Ising model on the stuffed kagome lattice, with J₁, J₁′, J₂′, W and h

The infinite stuffed kagome lattice consists of the integer points (x, y), of type A where x and y are both even and B elsewhere, with metric R² = x² + xy + y². Each site has a spin σ = ±1, and H = Σ J σᵢσⱼ + Σ W σᵢσⱼσₖ − Σ h σᵢ, counting each pair once, with couplings labelled by symmetry class. W acts on every image of the equilateral triangle (1,0), (0,1), (1,1) (1/2 per site).

class | R² | example | pairs per site
1 | 1 | (0,0) to (1,0), A–B | 3/2
1′ | 1 | (1,0) to (0,1), B–B | 3/2
2′ | 3 | (−1,0) to (0,1), B–B | 3/2

Bound the ground-state energy per site, E₀, for (J₁, J₁′, J₂′, W, h) = (5, 3, −3, 2, 1), (−10, 5, −1, 1, 1) and (6, 2, 1, 2, 2).

With spatial averages M = ⟨σ⟩, C = ⟨σᵢσⱼ⟩ and T = ⟨σᵢσⱼσₖ⟩, the energy per site is E = (3/2)J₁C₁ + (3/2)J₁′C₁′ + (3/2)J₂′C₂′ + (1/2)WT − (1/4)hM_A − (3/4)hM_B. An inequality that holds in every state of a small cluster can be averaged over all the cluster's symmetry images. That makes it a linear constraint on these moments in any configuration, periodic or not. Below, a, b, c, … are the values on a cluster's sites, in order, and brackets give the classes of their pairs. Each step adds a constraint that the last optimum violates, and minimizes E again. The steps were picked from a wider search, with the final certificate known.

For (5, 3, −3, 2, 1), E = −(1/4)M_A − (3/4)M_B + (15/2)C₁ + (9/2)C₁′ − (9/2)C₂′ + T. Term by term, E ≥ −37/2 at the moments (M_A, M_B, C₁, C₁′, C₂′, T) = (1, 1, −1, −1, 1, −1).
On the pair a (1,0), b (0,1) [types BB; in class 1′], L₁ = ⟨(1−a)(1−b)⟩ = 1 − 2M_B + C₁′ ≥ 0. It was −2 at the last optimum; now linear programming gives E ≥ −71/4 at (1, 0, −1, −1, 1, −1).
On (0,0), (1,0) [types AB; in class 1], L₂ = ⟨(1−a)(1−b)⟩ = 1 − M_A − M_B + C₁ ≥ 0. It was −1; now E ≥ −35/2 at (0, 0, −1, −1, 1, −1).
On the equilateral triangle a (0,0), b (1,0), c (0,1) [types ABB; ab, ac in class 1; bc in 1′], ⟨(a+b+c)²⟩ = 3 + 4C₁ + 2C₁′ ≥ 1, as the sum is odd, so L₃ = 1 + 2C₁ + C₁′ ≥ 0. It was −2; now E ≥ −41/4 at (1, 0, 0, −1, 1, −1).
On (1,0), (0,1), (1,1) [types BBB; all pairs in class 1′], (a+b+c)² ≥ 1 gives L₄ = 1 + 3C₁′ ≥ 0. It was −2; now E ≥ −59/6 at (1/3, 1/3, −1/3, −1/3, 1, −1).
The certificate is E + 59/6 = (1/4)L₁ + (1/4)L₂ + (29/8)L₃ + (5/24)L₄ + (9/2)(1 − C₂′) + (1 + T), in which no term is negative. From above, a search of periodic cells suggests σ = −1 only where x − y ≡ 0 mod 3 (12-site √3×√3 cell). Per cell 12 of 18, 12 of 18 and 0 of 18 pairs are antiparallel, which matches the optimum, so E₀ = −59/6.
Relative to the ordering energy (a uniformly random configuration’s energy minus this one’s), 59/6, the gap went 88%, 81%, 78%, 4.2%, 0, and dropping one constraint reopens it to 3.4% (L₁), 1.7% (L₂), 49% (L₃) or 4.2% (L₄). For general couplings the multipliers are h/4 on L₁, h/4 on L₂, (6J₁ − h)/8 on L₃, (12J₁′ − 6J₁ − h)/24 on L₄, −3J₂′/2 on (1 − C₂′) and W/2 on (1 + T). Varying h alone, the proof holds for 0 ≤ h ≤ 6.

For (−10, 5, −1, 1, 1), E = −(1/4)M_A − (3/4)M_B − 15C₁ + (15/2)C₁′ − (3/2)C₂′ + (1/2)T. With L₁ to L₄, E ≥ −20 at (1, 1/3, 1, −1/3, 1, −1).
On the sites of L₂, L₅ = ⟨(1−a)(1+b)⟩ = 1 − M_A + M_B − C₁ ≥ 0. It was −2/3; now E ≥ −119/6 at (1/3, 1/3, 1, −1/3, 1, −1).
On the sites of L₃, (b+c−a)² ≥ 1 gives L₆ = 1 − 2C₁ + C₁′ ≥ 0. It was −4/3; now E ≥ −21/2 at (1, 1, 1, 1, 1, −1).
On (1,0), (0,1), (1,1) [types BBB], add these lines, whose means follow the arrows:
  −(a + b + c) → −3M_B
  −(ab + ac + bc) → −3C₁′
  3abc → 3T
Over 2³ states the least sum is −3, so L₇ = 1 − M_B − C₁′ + T ≥ 0. It was −2; now E ≥ −10 at (1, 1/3, 1/3, −1/3, 1, −1).
The certificate is E + 10 = (1/4)L₁ + (15/2)L₆ + (1/4)L₇ + (1/4)(1 − M_A) + (3/2)(1 − C₂′) + (1/4)(1 + T). Take σ = −1 only at (0,1), (3,1), (1,2), with periods (2,2), (−2,4) (12-site √3×√3 cell). Per cell 6 of 18, 12 of 18 and 0 of 18 pairs are antiparallel, which matches the optimum, so E₀ = −10.
Relative to the ordering energy, 10, the gap went 100%, 98%, 5.0%, 0, and dropping one constraint reopens it to 98% (L₆) or 5.0% (L₇). Dropping just L₁ costs nothing. As C₁ = 1/3 + (1/6)L₁ − (1/2)L₆ − (1/3)L₇ + (1/3)(1 + T), any configuration within ε of E₀ has 1/3 − (4/3)ε ≤ C₁ ≤ 1/3 + (4/3)ε.

For (6, 2, 1, 2, 2), E = −(1/2)M_A − (3/2)M_B + 9C₁ + 3C₁′ + (3/2)C₂′ + T. With L₁ to L₇, E ≥ −15/2 at (1, −1, −1, 1, −1, −1).
On (−1,0), (0,0), (0,1) [types BAB; ab, bc in 1; ac in 2′], (a+b+c)² ≥ 1 gives L₈ = 1 + 2C₁ + C₂′ ≥ 0. It was −2; now E ≥ −37/6 at (1/3, 1/3, −1/3, −1/3, −1/3, −1).
On the centred triangle a (1,−1), b (−1,0), c (0,0), d (0,1) [types BBAB; ac, bc, cd in 1; ab, ad, bd in 2′], ⟨(a+b+c+d−1)²⟩ = 5 − 2M_A − 6M_B + 6C₁ + 6C₂′ ≥ 1, so L₉ = 2 − M_A − 3M_B + 3C₁ + 3C₂′ ≥ 0. It was −4/3; now E ≥ −23/4 at (1/2, 0, −1/2, 0, 0, −1).
The certificate is E + 23/4 = (3/16)L₂ + (27/8)L₃ + (3/8)L₇ + (9/16)L₈ + (5/16)L₉ + (5/8)(1 + T). Take σ = −1 only at (0,0), (1,1), (2,1), (1,2), (3,2), (2,3), (3,3), with periods (4,0), (0,4) (16-site 2×2 cell). Per cell 18 of 24, 12 of 24 and 12 of 24 pairs are antiparallel, which matches the optimum, so E₀ = −23/4.
Relative to the ordering energy, 23/4, the gap went 30%, 7.2%, 0, and dropping one constraint reopens it to 1.4% (L₂), 71% (L₃), 13% (L₇), 13% (L₈) or 7.2% (L₉). The simpler choice of σ = −1 only where x ≡ 0 mod 2 (4-site cell) has moments (−1, 1/3, −1/3, −1/3, −1/3, −1), so the certificate's nonzero term is L₂ = 4/3, and it lies (3/16)·(4/3) = 1/4 above the lower bound.

The searches whose results were kept took 0.03 s, with candidate clusters and inequalities already listed.